Periodic minorants for the fluxonium potential 4φ² − 4 cos φ − 2 cos 2φ

A Josephson junction shunted by an inductor, at zero flux, has H = 4n² + V in units of its charging energy, with V = 4φ² − 4 cos φ − 2 cos 2φ. Here n = −i d/dφ, and φ runs over the whole line. Bound the two lowest levels, E₀ and E₁.

Bounds, including those on π² and E₁ − E₀, are rounded outwards (lower ones down, upper ones up). Gaps come from the printed numbers.

Replacing the cosines by −6 leaves an oscillator of frequency 8, so E₀ ≥ −2.00 and E₁ ≥ 6.00. To do better, take a whole number M, put z = cos(φ/M), and keep the first J of the positive terms in φ² = M²[2(1 − z) + (1/3)(1 − z)² + (4/45)(1 − z)³ + …], for |φ| ≤ πM. Neumann cuts at ±πM only lower the levels, so in each parity the lesser of the inner level and the least V outside is a lower bound. With M = 1, V > 33.2 outside, as π² > 9.8, and J = 1 gives V ≥ −4z² − 12z + 10 inside. The inner problem's lowest even and odd states ψ have the sign of a factor G, so μₜ = ∫zᵗGψ dφ are moments of a positive measure (Handy and Bessis). Write (H − E)Gh(z) = GR, with primes for d/dz. Then ∫GRψ dφ = 0 is their recursion.
For E₀, with G = 1 and μ₀ = 1:
  R = (4z² − 4)h″ + 4zh′ + (−4z² − 12z + 10 − E)h
  −4μₜ₊₂ − 12μₜ₊₁ + [2(2t² + 5) − E]μₜ − 4t(t − 1)μₜ₋₂ = 0
  μ₂ = 2.5 − 0.25E − 3μ₁
  μ₃ = −7.5 + 0.75E + 12.5μ₁ − 0.25Eμ₁
  μ₄ = (588 − 72E + E² − 912μ₁ + 24Eμ₁)/16
At E = −0.32,
  h = z⁴ + 2z³ + 5z² + 6.7z + 4.06
  h′ = 4z³ + 6z² + 10z + 6.7
  h″ = 12z² + 12z + 10
  R = −4z⁶ − 20z⁵ + 30.32z⁴ + 5.84z³ − 13.04z² − 0.776z + 1.8992
R is positive for −1 < z < 1, with minimum 0.16 at z ≈ 0.550. As h > 0 too, the local energy E + R/h exceeds E, and E₀ > −0.32 (Barta).
For E₁, with G = sin(φ/2) and μ₀ = 1:
  R = (4z² − 4)h″ + (8z + 4)h′ + (−4z² − 12z + 11 − E)h
  −4μₜ₊₂ − 12μₜ₊₁ + [(4t² + 4t + 11) − E]μₜ + 4tμₜ₋₁ − 4t(t − 1)μₜ₋₂ = 0
  μ₂ = 2.75 − 0.25E − 3μ₁
  μ₃ = −7.25 + 0.75E + 13.75μ₁ − 0.25Eμ₁
  μ₄ = (701 − 82E + E² − 1048μ₁ + 24Eμ₁)/16
At E = 9.7,
  h = z⁴ + 3.5z³ + 8.5z² + 14z + 10
  h′ = 4z³ + 10.5z² + 17z + 14
  h″ = 12z² + 21z + 17
  R = −4z⁶ − 26z⁵ + 5.3z⁴ + 30.55z³ + 1.05z² − 5.8z + 1
R is positive for −1 < z < 1, with minimum 0.087 at z ≈ 0.244. Also h > 0, so E₁ > 9.7.

The table has the best bounds found for other M and J too, each with an exactly checked h. Diagonalization guides the choice of M, E and the highest moment, and the times leave out the lower orders run first. The gap is from E₀'s lower bound to its best upper bound, which is given below, relative to E₁ − E₀ ≈ 11.0.

M | J | highest moment in either parity | E₀ ≥ | E₁ ≥ | gap | seconds
1 | 1 | 8 | −0.25 | 9.8 | 0.013 | 0.1
1 | 2 | 12 | −0.135 | 10.53 | 0.0029 | 0.2
2 | 1 | 16 | −0.139 | 10.63 | 0.0032 | 0.3
2 | 3 | 20 | −0.10389 | 10.8456 | 2.2×10⁻⁵ | 0.4
3 | 4 | 32 | −0.1036504 | 10.848434 | 1.5×10⁻⁷ | 1
4 | 8 | 40 | −0.10364920 | 10.848459845 | 4.3×10⁻⁸ | 3

For M = 2 and J = 3 the potential is (−720z⁴ − 64z³ + 792z² − 2112z + 1834)/45. Moments up to z⁴, z⁸, z¹², z¹⁶ and z²⁰ give E₀ ≥ −6.1, −0.63, −0.114, −0.10397 and −0.10389.

From above, a Gaussian of variance v, and φ times it, have the energies
  1/v + 4v − 4 exp(−0.5v) − 2 exp(−2v)
  3/v + 12v − 4(1 − v) exp(−0.5v) − 2(1 − 4v) exp(−2v)

oscillator states of each parity | v | E₀ ≤ | E₁ ≤
1 | 0.3 | −0.007 | 11.41
4 | 0.3 | −0.103604 | 10.84918
12 | 0.3 | −0.10364873 | 10.848459856
45 | 0.2 | −0.10364873 | 10.848459857

So the best bounds put the transition energy E₁ − E₀ in [10.952108575, 10.952109056].